Energy bounds for the spin-1 Heisenberg chain with random bonds

An infinite chain has spins Sₙ of length 1 (ħ = 1). A bond of type A adds 0.25 Sₙ·Sₙ₊₁ to H, and one of type B adds Sₙ·Sₙ₊₁. Each bond is independently A with probability 1/2. Bound the ground-state energy per site, e.

Bounds are rounded outwards (lower ones down, upper ones up). Gaps and percentages come from the printed numbers.

Share each term equally among the windows of three spins that hold it. H is the sum of the windows' operators, so e is at least the mean of their lowest levels.

bonds | frequency | operator | lowest level
AA | 1/4 | 0.125 S₁·S₂ + 0.125 S₂·S₃ | −0.375
AB | 1/4 | 0.125 S₁·S₂ + 0.5 S₂·S₃ | −1.04373
BA | 1/4 | 0.5 S₁·S₂ + 0.125 S₂·S₃ | −1.04373
BB | 1/4 | 0.5 S₁·S₂ + 0.5 S₂·S₃ | −1.5

So e ≥ −0.9907.

On four spins equal shares give −1.0037. Shares may depend on the word, if they still add up along the chain. These optimized and rounded ones do better:

bonds | frequency | operator | lowest level
AAA | 1/8 | 0.05 S₁·S₂ + 0.15 S₂·S₃ + 0.05 S₃·S₄ | −0.3792
AAB | 1/8 | 0.05 S₁·S₂ + 0.1 S₂·S₃ + 0.1 S₃·S₄ | −0.3792
ABA | 1/8 | 0.1 S₁·S₂ + 0.8 S₂·S₃ + 0.1 S₃·S₄ | −1.6700
ABB | 1/8 | 0.1 S₁·S₂ + 0.6 S₂·S₃ + 0.3 S₃·S₄ | −1.5170
BAA | 1/8 | 0.1 S₁·S₂ + 0.1 S₂·S₃ + 0.05 S₃·S₄ | −0.3792
BAB | 1/8 | 0.1 S₁·S₂ + 0.05 S₂·S₃ + 0.1 S₃·S₄ | −0.4175
BBA | 1/8 | 0.3 S₁·S₂ + 0.6 S₂·S₃ + 0.1 S₃·S₄ | −1.5170
BBB | 1/8 | 0.3 S₁·S₂ + 0.4 S₂·S₃ + 0.3 S₃·S₄ | −1.5170

So e ≥ −0.9721.

From above, cut the chain into blocks in symmetrized ground states, so that cut bonds average to zero. For example, open blocks have ground energies −0.500 for A, −2.000 for B, −1.161 for AAA, −2.570 for AAB, −2.323 for ABA, −3.387 for ABB, −4.044 for BAB and −4.646 for BBB. Cuts chosen from left to right, each after seeing the bonds of the longest allowed block and the next bond, give e ≤ −0.722 for blocks of up to 2 spins, −0.844 for 4, −0.878 for 6 and −0.891 for 8.

In the optimized lower bounds below, each window may pass to the next any operator on their common spins, which can beat the shares printed above. A gap is the distance to −0.891, as a fraction of |e| ≈ 0.891.

spins | words | equal shares | gap | optimized | gap | time
3 | 4 | −0.9907 | 11% | −0.9907 | 11% | 0.2 s
4 | 8 | −1.0037 | 13% | −0.9721 | 9.1% | 0.5 s
5 | 16 | −0.960 | 7.7% | −0.936 | 5.1% | 4 s

Hence −0.936 ≤ e ≤ −0.891. The lower bound comes from the optimized windows of five spins in this table, by a separate certificate that is not printed. As an uncertified estimate, a matrix-product state on a typical sample of 1500 bonds has −0.914 per site, which suggests that roughly 51% of this gap is the upper bound's.